How heavy must a charge −3/4 be to bind to a one-electron ion of nuclear charge 15/17?

In atomic units and in the continuum, two distinguishable particles around a fixed centre 3 have H = p₁²/2 + p₂²/(2m) − 15/(17r₁₃) − 45/(68r₂₃) + 3/(4r₁₂). Bound m*, the infimum of the masses m for which H has a level below its continuum.

Final and intermediate bounds are rounded outwards (lower ones down, upper ones up), with their coefficients rounded in the safe direction. Gaps come from the printed bounds.

1. Projection. For m ≤ 4/3 the threshold is −225/578, and states with particle 1 outside e^(−15r/17) have at least −225/2312 − 2025m/9248 ≥ −225/578. With P the projector on that orbital, 1/r₁₂ ≥ P/√(r² + 1.97²), where r = r₂₃, by Cauchy–Schwarz and ⟨r₁₃²⟩ = 289/75 ≤ 1.97². So nothing binds unless particle 2 binds in −W, with rW = (3/4)(15/17 − u/√(1 + u²)) and u = r/1.97. W is positive only for u < 15/8.

2. Hardy. Nothing binds if r²W ≤ 1/(8m). The slope of u²/√(1 + u²) is u(u² + 2)/(1 + u²)^(3/2), which rises until u = √2 and then stays above 1. The maximum of (15/17)u − u²/√(1 + u²) lies at or below u = 0.59, since 0.59·2.3481/1.3481^(3/2) ≥ 15/17. There it equals u²/(1 + u²)^(3/2), which increases up to √2. So it's at most 0.59²/1.3481^(3/2) ≤ 0.223, and m* ≥ 1/(8·(3/4)·1.97·0.223) ≥ 0.379.

3. Bargmann. Binding needs 2m∫rW₊dr > 1. The integral is (3/4)·1.97·[(15/17)u − √(1 + u²)] between 0 and 15/8, or 5319/6800, so m* ≥ 1/(2·(5319/6800)) = 3400/5319 ≥ 0.639.

4. Glaser, Grosse, Martin and Thirring. Binding needs 6m²∫r³W₊²dr ≥ 1. Here ∫u(15/17 − u/√(1 + u²))₊²du = (257/289)·(15/8)² − (15/17)·((15/8)·(17/8) − ln(4)) − ln(17/8) ≤ 0.0802, so m* ≥ 1/((3/4)·1.97·√(6·0.0802)) ≥ 0.975.

5. Binding at m = 1.6. The two atoms now lie at −225/578 and −405/1156, and E is the bottom of H's spectrum. Any state's mean energy bounds E from above. Put r₁₂ = x + y, r₁₃ = x + z, r₂₃ = y + z, with volume r₁₂r₁₃r₂₃ dx dy dz. For the weight exp(−αx − βy − γz), let Π = αβγ. In units of 1/Π³, the overlap (the integral of 1) is 2(α + β + γ)(αβ + αγ + βγ) − 4Π, and the integral of 1/r₁₂ is 2α²β² + (α + β + γ)Π. By parts, ψ = e^(−F) has ⟨p²⟩ = ⟨∇²F⟩/2. Between two exponentials with exponents a, b and a′, b′ at a particle, its p² gives (a + b)(a′ + b′) − (ab′ + a′b)(1 − cos θ), with θ the angle there, and the integral of 1 − cos θ₁ is 4α²(β + γ). Take ψ = φ + 2χ/3, with φ = exp(r₁₂ − 3r₁₃ − 7r₂₃) and χ = exp(r₁₂ − 6r₁₃ − 3r₂₃).
φ² has (α, β, γ) = (4, 12, 20), Π = 960 and overlap 2·36·368 − 4·960 = 22656. 1/r₁₂ gives 2·48² + 34560 = 39168, 1/r₁₃ gives 2·80² + 34560 = 47360 and 1/r₂₃ gives 2·240² + 34560 = 149760.
Then p₁² gives −39168 + 3·47360 = 102912 and p₂² gives −39168 + 7·149760 = 1009152. The kinetic energy is (1/2)·102912 + (5/16)·1009152 = 366816 and the net attraction is −(3/4)·39168 + (15/17)·47360 + (45/68)·149760 = 1895808/17.
φχ has (α, β, γ) = (7, 8, 19), Π = 1064 and overlap 2·34·341 − 4·1064 = 18932. 1/r₁₂ gives 2·56² + 36176 = 42448, 1/r₁₃ gives 2·133² + 36176 = 71554 and 1/r₂₃ gives 2·152² + 36176 = 82384. The three 1 − cos θ give 5292, 6656 and 21660.
Then p₁² gives 10·18932 + 9·5292 = 236948 and p₂² gives 12·18932 + 10·6656 = 293744. The kinetic energy is (1/2)·236948 + (5/16)·293744 = 210269 and the net attraction is −(3/4)·42448 + (15/17)·71554 + (45/68)·82384 = 1458918/17.
χ² has (α, β, γ) = (10, 4, 18), Π = 720 and overlap 2·32·292 − 4·720 = 15808. 1/r₁₂ gives 2·40² + 23040 = 26240, 1/r₁₃ gives 2·180² + 23040 = 87840 and 1/r₂₃ gives 2·72² + 23040 = 33408.
Then p₁² gives −26240 + 6·87840 = 500800 and p₂² gives −26240 + 3·33408 = 73984. The kinetic energy is (1/2)·500800 + (5/16)·73984 = 273520 and the net attraction is −(3/4)·26240 + (15/17)·87840 + (45/68)·33408 = 1358880/17.
Relative to φ², the other two have the weights (4/3)·(120/133)³ ≈ 0.9793266 and (4/9)·(4/3)³ = 256/243. The sums are about 57850.3 for the norm, 860891 for the kinetic energy and 279773 for the attraction.
Multiplying the exponents by λ gives ⟨H⟩ ≤ 14.8814λ² − 4.83615λ. At λ ≈ 0.1625, E ≤ −4.83615²/(4·14.8814) ≤ −0.39291. That is below −225/578.

Result: 0.975 ≤ m* ≤ 1.6. Relative to the mass at which the two atoms are degenerate, 16/9, the gaps are 68.7% (Hardy), 54.1% (Bargmann) and 35.2% (squared potential).

Second case. Two distinguishable particles around a fixed centre 3 have H = p₁²/2 + p₂²/(2m) − 15/(17r₁₃) − 12/(17r₂₃) + 0.8/r₁₂.

1. Projection. For m ≤ 75/64 the threshold is −225/578, and states with particle 1 outside e^(−15r/17) have at least −225/2312 − 72m/289 ≥ −225/578. With P the projector on that orbital, 1/r₁₂ ≥ P/√(r² + 1.97²), where r = r₂₃, by Cauchy–Schwarz and ⟨r₁₃²⟩ = 289/75 ≤ 1.97². So nothing binds unless particle 2 binds in −W, with rW = 0.8(15/17 − u/√(1 + u²)) and u = r/1.97. W is positive only for u < 15/8.

2. Hardy. Nothing binds if r²W ≤ 1/(8m). The maximum of (15/17)u − u²/√(1 + u²) lies at or below u = 0.59, since 0.59·2.3481/1.3481^(3/2) ≥ 15/17. There it equals u²/(1 + u²)^(3/2), which increases up to √2. So it's at most 0.59²/1.3481^(3/2) ≤ 0.223, and m* ≥ 1/(8·0.8·1.97·0.223) ≥ 0.355.

3. Bargmann. Binding needs 2m∫rW₊dr > 1. The integral is 0.8·1.97·[(15/17)u − √(1 + u²)] between 0 and 15/8, or 1773/2125, so m* ≥ 1/(2·(1773/2125)) = 2125/3546 ≥ 0.599.

4. Glaser, Grosse, Martin and Thirring. Binding needs 6m²∫r³W₊²dr ≥ 1. Here ∫u(15/17 − u/√(1 + u²))₊²du = (257/289)·(15/8)² − (15/17)·((15/8)·(17/8) − ln(4)) − ln(17/8) ≤ 0.0802, so m* ≥ 1/(0.8·1.97·√(6·0.0802)) ≥ 0.914.

5. Binding at m = 1.5. The two atoms now lie at −225/578 and −108/289, and E is the bottom of H's spectrum. Take ψ = φ + χ, with φ = exp(r₁₂ − 3r₁₃ − 8r₂₃) and χ = exp(r₁₂ − 7r₁₃ − 4r₂₃).
φ² has (α, β, γ) = (4, 14, 22), Π = 1232 and overlap 2·40·452 − 4·1232 = 31232. 1/r₁₂ gives 2·56² + 49280 = 55552, 1/r₁₃ gives 2·88² + 49280 = 64768 and 1/r₂₃ gives 2·308² + 49280 = 239008.
Then p₁² gives −55552 + 3·64768 = 138752 and p₂² gives −55552 + 8·239008 = 1856512. The kinetic energy is (1/2)·138752 + (1/3)·1856512 = 2064640/3 and the net attraction is −0.8·55552 + (15/17)·64768 + (12/17)·239008 = 15420544/85.
φχ has (α, β, γ) = (8, 10, 22), Π = 1760 and overlap 2·40·476 − 4·1760 = 31040. 1/r₁₂ gives 2·80² + 70400 = 83200, 1/r₁₃ gives 2·176² + 70400 = 132352 and 1/r₂₃ gives 2·220² + 70400 = 167200. The three 1 − cos θ give 8192, 12000 and 34848.
Then p₁² gives 12·31040 + 10·8192 = 454400 and p₂² gives 21·31040 + 12·12000 = 795840. The kinetic energy is (1/2)·454400 + (1/3)·795840 = 492480 and the net attraction is −0.8·83200 + (15/17)·132352 + (12/17)·167200 = 2860160/17.
χ² has (α, β, γ) = (12, 6, 22), Π = 1584 and overlap 2·40·468 − 4·1584 = 31104. 1/r₁₂ gives 2·72² + 63360 = 73728, 1/r₁₃ gives 2·264² + 63360 = 202752 and 1/r₂₃ gives 2·132² + 63360 = 98208.
Then p₁² gives −73728 + 7·202752 = 1345536 and p₂² gives −73728 + 4·98208 = 319104. The kinetic energy is (1/2)·1345536 + (1/3)·319104 = 779136 and the net attraction is −0.8·73728 + (15/17)·202752 + (12/17)·98208 = 16085376/85.
Relative to φ², the other two have the weights 2·(7/10)³ = 0.686 and (7/9)³ = 343/729. The sums are about 67160.1 for the norm, 1392640 for the kinetic energy and 385873 for the attraction.
Multiplying the exponents by λ gives ⟨H⟩ ≤ 20.7362λ² − 5.74556λ. At λ ≈ 0.1385, E ≤ −5.74556²/(4·20.7362) ≤ −0.39799. That is below −225/578.

Result: 0.914 ≤ m* ≤ 1.5. Relative to the mass at which the two atoms are degenerate, 25/16, the gaps are 73.3% (Hardy), 57.7% (Bargmann) and 37.5% (squared potential).